When does a Dirac level dive? Critical couplings of the softened Coulomb field tanh(50r)/r

In the continuum in three dimensions (ħ = c = 1, unit mass), the radial Dirac equations are G′ + κG/r = (1 + E − V)F and F′ − κF/r = (1 − E + V)G. Here V = −ζf, with f = tanh(50r)/r. For κ = −1, 1 and −2, bound the ζ at which the lowest level reaches the lower continuum, E = −1. Errors are relative to that ζ.

Bounds are rounded outwards (lower ones down, upper ones up). Errors come from the printed numbers.

At E = −1, eliminating F leaves the form ∫[(G′ + κG/r)²/(ζf) + (2 − ζf)G²] dr, which is positive until the level dives. Completing the square with any y(r) gives ζ ≥ inf L, where L = (2 + y′ − 2κy/r)/((1 + y²)f). Setting the form to zero for a trial G, with averages in G², gives ζ ≤ (1 + √(1 + PK))/P, with P = ⟨f⟩ and K = ⟨(G′/G + κ/r)²/f⟩. From a simple start, and with coefficients from convex optimization, each step adds the term that does best and can be rounded and proved in interval arithmetic, with near ties going to the shorter formula. A few of the others, picked by rank, are compared with it, using unrounded and uncertified optima. The tables give L at a few radii, the lower bound's error, and the time to round and prove it. Errors are measured from the middle of a validated node count's interval.

Take κ = −1.
1. With y = 0.9, L = (2 + 1.8/r)/(1.81f) ≥ 1.06, tightest at r ≈ 0.053.
2. Adding ln(1 + 100r) removes 87% of the error. That gain would be 92% as large with r/(0.1 + r) and 50% with r/(0.25 + r²). The constant drops out. With y = 0.42 ln(1 + 100r), y′ + 2y/r = 0.84 ln(1 + 100r)/r + 42/(1 + 100r) and L ≥ 1.258, tightest at r ≈ 0.039 and 0.38.
3. Adding r e^(−100r) removes 56% of the error. That gain would be 52% as large with r/(0.0001 + r²) and under 1% with e^(−2r). With y = 0.411 ln(1 + 100r) − 20r e^(−100r), y′ + 2y/r = 0.822(ln(1 + 100r)/r + 50/(1 + 100r)) + (2000r − 60)e^(−100r) and L ≥ 1.275, tightest at r ≈ 0.047 and 0.34.
4. Adding r e^(−200r) removes 35% of the error. That gain would be 91% as large with e^(−100r) and 18% with r/√(0.04 + r²). With y = 0.4088 ln(1 + 100r) − 27r e^(−100r) + 21r e^(−200r), y′ + 2y/r = 0.8176(ln(1 + 100r)/r + 50/(1 + 100r)) + (2700r − 81)e^(−100r) + (63 − 4200r)e^(−200r) and L ≥ 1.2797, tightest at r ≈ 0.012, 0.051 and 0.33.
A node count gives 1.28859 < ζ < 1.28860.
step | L(0.01) | L(0.035) | L(0.09) | L(0.25) | L(0.8) | error | time
1 | 2.18 | 1.10 | 1.09 | 1.27 | 1.88 | 18% | 20 ms
2 | 1.620 | 1.260 | 1.288 | 1.267 | 1.295 | 2.4% | 50 ms
3 | 1.343 | 1.282 | 1.290 | 1.279 | 1.318 | 1.1% | 80 ms
4 | 1.2855 | 1.2872 | 1.2903 | 1.2822 | 1.3240 | 0.69% | 0.1 s
G = r e^(−13r) has P ≈ 12.1309 and K = ⟨13²/f⟩ ≈ 19.5802, so ζ ≤ 1.356 (5.2%). G = r^(3/2) e^(−11r^(1/3)) has P ≈ 9.71872 and K = ⟨(0.5/r − 11/(3r^(2/3)))²/f⟩ ≈ 13.7011, so ζ ≤ 1.2947 (0.47%).

Take κ = 1.
1. With y = −0.9, L = (2 + 1.8/r)/(1.81f) ≥ 1.06, tightest at r ≈ 0.053.
2. Adding 1/√r removes 82% of the error. That gain would be 94% as large with 1/(0.01 + r). With y = 0.2 − 0.287/√r, y′ − 2y/r = −0.4/r + 0.7175/r^(3/2) and L ≥ 1.339, tightest at r ≈ 0.035 and 0.21.
3. Adding r/√(0.01 + r²) removes 49% of the error. That gain would be 97% as large with r/(0.04 + r²). With y = 1.5 − 0.491/√r − 0.9r/√(0.01 + r²), y′ − 2y/r = −3/r + 1.2275/r^(3/2) + 9(1 + 200r²)/(1 + 100r²)^(3/2) and L ≥ 1.37, tightest at r ≈ 0.16.
A node count gives 1.4021 < ζ < 1.4022.
step | L(0.01) | L(0.03) | L(0.071) | L(0.18) | L(0.6) | error | time
1 | 2.18 | 1.14 | 1.07 | 1.19 | 1.66 | 24% | 10 ms
2 | 1.809 | 1.345 | 1.378 | 1.346 | 1.678 | 4.5% | 50 ms
3 | 1.533 | 1.382 | 1.402 | 1.371 | 1.535 | 2.3% | 0.1 s
G = r² e^(−20r) has P ≈ 9.87928 and K = ⟨(3/r − 20)²/f⟩ ≈ 20.9591, so ζ ≤ 1.57 (12%). G = r^(5/2) e^(−15r^(1/3)) has P ≈ 6.50301 and K = ⟨(3.5/r − 5/r^(2/3))²/f⟩ ≈ 10.2184, so ζ ≤ 1.417 (1.1%).

Take κ = −2.
1. With y = 1, L = (2 + 4/r)/(2f) ≥ 2.07, tightest at r ≈ 0.060.
2. Adding r/(0.05 + r) removes 86% of the error. That gain would be 91% as large with ln(1 + 100r). With y = 0.08 + 1.37r/(0.05 + r), y′ + 4y/r = 0.32/r + 137(1 + 16r)/(1 + 20r)² and L ≥ 2.232, tightest at r ≈ 0.040 and 0.20.
3. Adding r e^(−5r) removes 55% of the error. That gain would be 96% as large with r/(0.04 + r²). The constant drops out. With y = 1.8r/(0.05 + r) − 3.33r e^(−5r), y′ + 4y/r = 180(1 + 16r)/(1 + 20r)² + 16.65(r − 1)e^(−5r) and L ≥ 2.246, tightest at r ≈ 0.044 and 0.14.
A node count gives 2.25748 < ζ < 2.25749.
step | L(0.02) | L(0.045) | L(0.096) | L(0.22) | L(0.6) | error | time
1 | 2.65 | 2.09 | 2.10 | 2.22 | 2.60 | 8.3% | 20 ms
2 | 2.369 | 2.235 | 2.255 | 2.234 | 2.377 | 1.1% | 50 ms
3 | 2.361 | 2.247 | 2.251 | 2.255 | 2.260 | 0.51% | 90 ms
G = r² e^(−25r) has P ≈ 12.2236 and K = ⟨25²/f⟩ ≈ 62.6809, so ζ ≤ 2.348 (4.0%). G = r^(5/2) e^(−17r^(1/3)) has P ≈ 9.26909 and K = ⟨(0.5/r − 17/(3r^(2/3)))²/f⟩ ≈ 43.0898, so ζ ≤ 2.2667 (0.41%).

The local and trial bounds alone prove that κ = −1 dives before κ = 1, and prove that κ = 1 dives before κ = −2. With ζ = Z/137, they put the critical charge for κ = −1 between 175.3 and 177.4.